LiH³⁺ at a bond length of 0.8 in a magnetic field of 15: a lower bound from the local energy, built term by term

An electron moves around two fixed nuclei on the z axis: A, of charge 3, at z = −0.4, and B, of charge 1, at z = 0.4. Its distances are a from A, b from B and ρ from the axis. A magnetic field of strength 15 is parallel to z. In the symmetric gauge, and with spin left out, it adds 15²/8 times the squared distance from the axis. E is the lowest level with angular momentum 0 about the z axis. In atomic units, without the constant Coulomb energy between A and B,
  H = −∇²/2 + V, with V = −3/a − 1/b + 225ρ²/8.
A large variational calculation gives E ≈ −2.53545 (computed), and the continuum starts at 7.5. The task is to prove a lower bound without a basis set.

Use the prolate spheroidal coordinates λ = 5(a + b)/4 and μ = 5(a − b)/4, and let p = λ² − μ², so that λ ≥ 1, −1 ≤ μ ≤ 1 and V = 9(1 − μ²)(λ² − 1)/2 − 10λ/p + 5μ/p. The lowest state is unique and has no nodes, so it is a function of λ and μ. With Δ = ∇²,
  |∇λ|² = 25(λ² − 1)/(4p), |∇μ|² = 25(1 − μ²)/(4p), ∇λ·∇μ = 0, Δλ = 25λ/(2p), Δμ = −25μ/(2p).

The local energy of φ = exp(−S) is
  W = Hφ/φ = V + ΔS/2 − |∇S|²/2.
For any state ψ of this form, integration by parts gives ⟨ψ|H − W|ψ⟩ = ∫|∇ψ − ψ∇φ/φ|²/2 ≥ 0, so E ≥ inf W (Barta's inequality). Here S must be finite inside the region. It may have cusps, but no kink across a surface, which would add a delta function to W. W is concave in the coefficients of S, so optimizing them is a convex problem with one constraint for each configuration, and only a few constraints are active. Adding a multiple of f to S changes W at the rate Δf/2 − ∇S·∇f. It can raise the best bound by at most its coefficient times the sum of these rates, weighted by the active constraints' Lagrange multipliers. Limits are for ε → 0⁺. Where W diverges, the constraint is that its leading coefficient is not negative, and the rates are those of that coefficient. The rates use the printed coefficients. Multipliers and optimized values are only computed. The multipliers add up to 1, apart from those where W diverges, and negligible ones are left out. “Proved” means that W ≥ the bound, with its denominators cleared, was verified rigorously for all configurations by Bernstein subdivision. Proved bounds are rounded down, and the gaps and their percentages come from the bounds and E as printed.

Start with S = αλ + βμ, for which
  W = −25α²(λ² − 1)/(8p) − 25β²(1 − μ²)/(8p) + 9(1 − μ²)(λ² − 1)/2 + 5(5α − 8)λ/(4p) + 5(4 − 5β)μ/(4p).
With β = 0.8 and α = 1.6, E ≥ −8 is proved, which leaves a gap of 5.5 to the computed E.
At the optimum, the active constraints are:
  (1) λ = 2, μ = 1 (on the axis, 0.40 from B): W = −25α²/8 + 25α/6 − 25β/12 − 5, multiplier 1
  (2) λ = 1, μ = ε − 1 (at A): εW → 25α/8 + 25β/8 − 15/2, multiplier 1.3
  (3) λ = 1 + ε, μ = 1 (at B): εW → 25α/8 − 25β/8 − 5/2, multiplier 0.6
Constraint (1) lies on μ = 1, where
  W = −25α²/8 + 5(4 − 5β)/(4(λ² − 1)) + 5(5α − 8)λ/(4(λ² − 1)).

Each new term comes from a scan of simple ones, with constants sized from the variational wave function. Every candidate in turn is added, with all the coefficients roughly optimized, and one is picked by how much of the gap it closes, with a penalty for a long Δf. The other candidates shown are sampled afterwards, favouring those that gain, but leaving out any that beat it or nearly tie. Pairs of the candidates shown are tried too, though some may be skipped. A pair is kept only if it looks clearly better than those tried that include the term picked and have no tiny coefficient. The search also tries dropping a term that it added earlier, or changing any constant in it. These tries are reported only when they are adopted.

Round 1. About 70 candidates are tried for a term γf, including these:
  f = 1/(2 + μ), Δf = (50μ/(2 + μ)² + 50(1 − μ²)/(2 + μ)³)/(4p).
  f = ln(λ² + μ²), Δf = 25(2 + λ² + μ²)/(2(λ² + μ²)²).
  f = λ²(1 − μ²), Δf = −25(1 − 2λ² − μ²)/(2p).
  f = ln(3 + λ²μ²), Δf = −25(λ²μ² − 3)/(2(3 + λ²μ²)²).
One more from the sample is left out, because its weighted sum of rates is unreliable.
With all the coefficients optimized again:
  f | rates at (1), (2), (3) | weighted sum | best γ | bound
  1/(2 + μ) | 0.23, −3.1, 0.35 | −3.6 | −0.82 | −6.5
  ln(λ² + μ²) | −6.3, 0, 0 | −6.3 | no gain (meaning under about 1% of what is left to gain)
  λ²(1 − μ²) | 17, 6.3, 6.3 | 29 | 0.19 | −3.9
  ln(3 + λ²μ²) | −5.8, 0, 0 | −5.8 | no gain
Keep λ²(1 − μ²), so that S = αλ + βμ + γλ²(1 − μ²).
With γ = 0.2, β = 0.9 and α = 1.4, E ≥ −3.92 is proved, which leaves a gap of 1.4.
At the optimum, the active constraints are:
  (1) λ = 1.32, μ = −0.71 (0.24 from A): multiplier 0.91
  (2) λ = 2.3, μ = 1 (on the axis, 0.52 from B): multiplier 0.09

Round 2. About 70 candidates are tried for a term δf, including these:
  f = 1/(2 + μ).
  f = μ/(0.5 + λ), Δf = (−50μ/(0.5 + λ) − 50λμ/(0.5 + λ)² + 50μ(λ² − 1)/(0.5 + λ)³)/(4p).
  f = ln(3 + λ²μ²).
  f = ln(0.5 + λ), Δf = (50λ/(0.5 + λ) − 25(λ² − 1)/(0.5 + λ)²)/(4p).
  f = λμ³, Δf = 25λ(3μ − 5μ³)/(2p).
With all the coefficients optimized again:
  f | rates at (1), (2) | weighted sum | best δ | bound
  1/(2 + μ) | 1.1, 0.16 | 1.0 | 0.60 | −3.43
  μ/(0.5 + λ) | −0.30, 0.45 | −0.23 | −0.50 | −3.82
  ln(3 + λ²μ²) | 0.97, −5.1 | 0.42 | 0.77 | −3.75
  ln(0.5 + λ) | −0.33, −2.3 | −0.51 | −0.14 | −3.87
  λμ³ | −7.0, −15 | −7.7 | −0.17 | −3.15
Keep λμ³, so that S = αλ + βμ + γλ²(1 − μ²) + δλμ³.
With δ = −0.17, γ = 0.34, β = 0.92 and α = 1.2, E ≥ −3.19 is proved, which leaves a gap of 0.65.
At the optimum, the active constraints are:
  (1) λ = 1.38, μ = −0.56 (0.33 from A): multiplier 0.69
  (2) λ = 1.34, μ = −1 (on the axis, 0.14 from A): multiplier 0.2
  (3) λ = 1.13, μ = −0.15 (0.39 from A): multiplier 0.11
Constraint (2) lies on μ = −1, where
  W = −25(α − δ)²/8 + 5(5β − 4)/(4(λ² − 1)) + 5(5α + 10δ − 8)λ/(4(λ² − 1)) + 25γλ²/(2(λ² − 1)).

Round 3. About 70 candidates are tried for a term ηf, including these:
  f = ln(λ² + μ²).
  f = μ²/λ², Δf = 25(1/λ² − 3μ²/λ⁴ − 2μ²/λ²)/(2p).
  f = μ⁵, Δf = 125(2μ³ − 3μ⁵)/(2p).
  f = ln(1 + λ²μ²), Δf = −25(λ²μ² − 1)/(2(1 + λ²μ²)²).
  f = ln(3 + λ²μ²).
With all the coefficients optimized again:
  f | rates at (1), (2), (3) | weighted sum | best η | bound
  ln(λ² + μ²) | −0.99, −4.4, 8.7 | −0.61 | no gain
  μ²/λ² | 3.6, −4.6, 4.8 | 2.1 | 0.020 | −3.12
  μ⁵ | −5.5, 39, −0.18 | 4.0 | 0.041 | −3.07
  ln(1 + λ²μ²) | 2.5, −8.8, 7.5 | 0.79 | no gain
  ln(3 + λ²μ²) | 1.8, −4.5, 2.6 | 0.63 | 0.11 | −3.13
Keep μ⁵, so that S = αλ + βμ + γλ²(1 − μ²) + δλμ³ + ημ⁵.
With η = 0.04, δ = −0.26, γ = 0.42, β = 0.84 and α = 1.05, E ≥ −3.1 is proved, which leaves a gap of 0.56.
At the optimum, the active constraints are:
  (1) λ = 1.52, μ = −0.61 (0.36 from A): multiplier 0.49
  (2) λ = 1.38, μ = −0.88 (0.20 from A): multiplier 0.22
  (3) λ = 1, μ = 0.1 (between A and B, 0.36 from B): multiplier 0.17
  (4) λ = 1.26, μ = −0.95 (0.12 from A): multiplier 0.12
Constraint (3) lies on λ = 1, where
  W = 25γ/4 + 75δμ/4 + 125ημ³/2 + 5(5α − 8)/(4(1 − μ²)) + 5(4 − 5β)μ/(4(1 − μ²)) + 25γμ²/(2(1 − μ²)) − 25δμ³/(2(1 − μ²)) − 125ημ⁵/(4(1 − μ²)) − 25(β − 2γμ + 3δμ² + 5ημ⁴)²/8.

Round 4. About 70 candidates are tried for a term ζf, including these:
  f = μ⁴/λ, Δf = 25(6μ²/λ − μ⁴/λ³ − 10μ⁴/λ)/(2p).
  f = ln(1 + λ²), Δf = (50(3λ² − 1)/(1 + λ²) + 100(λ² − λ⁴)/(1 + λ²)²)/(4p).
  f = λ(1 − μ²)(λ² − 1)/(5 + λ), Δf = (−50(3λ − 5λ³ − λμ² + 3λ³μ²)/(5 + λ) − 50(1 − 5λ² − μ² + 4λ⁴ + 5λ²μ² − 4λ⁴μ²)/(5 + λ)² + 50(λ − 2λ³ − λμ² + λ⁵ + 2λ³μ² − λ⁵μ²)/(5 + λ)³)/(4p).
  f = 1/λ, Δf = −25/(2λ³p).
  f = λ(1 − μ²)(λ² − 1)/(2 + λ), Δf = (−50(3λ − 5λ³ − λμ² + 3λ³μ²)/(2 + λ) − 50(1 − 5λ² − μ² + 4λ⁴ + 5λ²μ² − 4λ⁴μ²)/(2 + λ)² + 50(λ − 2λ³ − λμ² + λ⁵ + 2λ³μ² − λ⁵μ²)/(2 + λ)³)/(4p).
  f = μ/(0.5 + λ).
With all the coefficients optimized again:
  f | rates at (1), (2), (3), (4) | weighted sum | best ζ | bound
  μ⁴/λ | 4.10, −0.549, 0.353, −16.3 | −0.0078 | no gain
  ln(1 + λ²) | −3.4, −0.36, 6.3, 3.5 | −0.25 | −0.30 | −2.99
  λ(1 − μ²)(λ² − 1)/(5 + λ) | −1.3, 1.4, 2.1, 2.1 | 0.28 | 0.27 | −3.02
  1/λ | 2.6, 1.8, −6.3, 0.086 | 0.61 | 0.035 | −3.06
  λ(1 − μ²)(λ² − 1)/(2 + λ) | −2.8, 2.5, 4.2, 3.9 | 0.36 | 0.29 | −3.03
  μ/(0.5 + λ) | −1.4, 0.95, −3.8, 4.6 | −0.57 | −0.40 | −3.01
Some of their pairs, including the one that looked best, as ζf + κg:
  f | g | best ζ, κ | bound
  λ(1 − μ²)(λ² − 1)/(5 + λ) | 1/λ | 0.27, 0.028 | −3.02
  μ⁴/λ | 1/λ | −0.066, 0.16 | −3.01
  ln(1 + λ²) | λ(1 − μ²)(λ² − 1)/(5 + λ) | −0.48, 0.33 | −2.91
  λ(1 − μ²)(λ² − 1)/(5 + λ) | μ/(0.5 + λ) | 0.42, −0.57 | −2.83
Keep λ(1 − μ²)(λ² − 1)/(5 + λ) and μ/(0.5 + λ), so that S = αλ + βμ + γλ²(1 − μ²) + δλμ³ + ημ⁵ + ζλ(1 − μ²)(λ² − 1)/(5 + λ) + κμ/(0.5 + λ).
With κ = −0.57, ζ = 0.42, η = 0.02, δ = −0.11, γ = 0.18, β = 1.42 and α = 1.38, E ≥ −2.85 is proved, which leaves a gap of 0.31.
At the optimum, the active constraints are:
  (1) λ = 1.58, μ = −0.78 (0.32 from A): multiplier 0.7
  (2) λ = 1.13, μ = 0.05 (0.43 from B): multiplier 0.26
  (3) λ = 1, μ = −0.95 (between A and B, 0.020 from A): multiplier 0.02
  (4) λ = 1.42, μ = 0.78 (0.26 from B): multiplier 0.02
  (5) λ = 1/ε + 1, μ = 0 (far away, in the midplane): ε²W → −25γ²/2 − 25γζ − 25ζ²/2 + 9/2, multiplier 0.017

Round 5. About 60 candidates are tried for a term νf, including these:
  f = ln(2 + μ), Δf = (25(μ² − 1)/(2 + μ)² − 50μ/(2 + μ))/(4p).
  f = μ², Δf = 25(1 − 3μ²)/(2p).
  f = μ⁴/λ², Δf = 75(2μ²/λ² − μ⁴/λ⁴ − 3μ⁴/λ²)/(2p).
  f = μ²/(0.2 + μ²), Δf = (50(1 − 3μ²)/(0.2 + μ²) + 50(7μ⁴ − 5μ²)/(0.2 + μ²)² + 200(μ⁴ − μ⁶)/(0.2 + μ²)³)/(4p).
  f = 1/λ², Δf = 25(1/λ² − 3/λ⁴)/(2p).
The rates are left out, because not all their weighted sums are reliable.
With all the coefficients optimized again:
  f | best ν | bound
  ln(2 + μ) | 0.35 | −2.812
  μ² | −0.031 | −2.822
  μ⁴/λ² | −0.042 | −2.705
  μ²/(0.2 + μ²) | 0.0015 | −2.830
  1/λ² | no gain
Keep μ⁴/λ², so that S = αλ + βμ + γλ²(1 − μ²) + δλμ³ + ημ⁵ + ζλ(1 − μ²)(λ² − 1)/(5 + λ) + κμ/(0.5 + λ) + νμ⁴/λ².
With ν = −0.04, κ = −0.62, ζ = 0.38, η = −0.004, δ = −0.14, γ = 0.22, β = 1.391 and α = 1.328, E ≥ −2.71 is proved, which leaves a gap of 0.17.

In all, S = 1.328λ + 1.391μ + 0.22λ²(1 − μ²) − 0.14λμ³ − 0.004μ⁵ + 0.38λ(1 − μ²)(λ² − 1)/(5 + λ) − 0.62μ/(0.5 + λ) − 0.04μ⁴/λ²
gives E ≥ −2.71. The gap is 3.2% of the first one, and 1.7% of the binding energy. Optimized, all the terms give −2.705, and leaving out one that was added earlier would give:
  without λ²(1 − μ²): −5.0
  without λμ³: −3.10
  without μ⁵: −2.713
  without λ(1 − μ²)(λ² − 1)/(5 + λ): −2.92
  without μ/(0.5 + λ): −3.02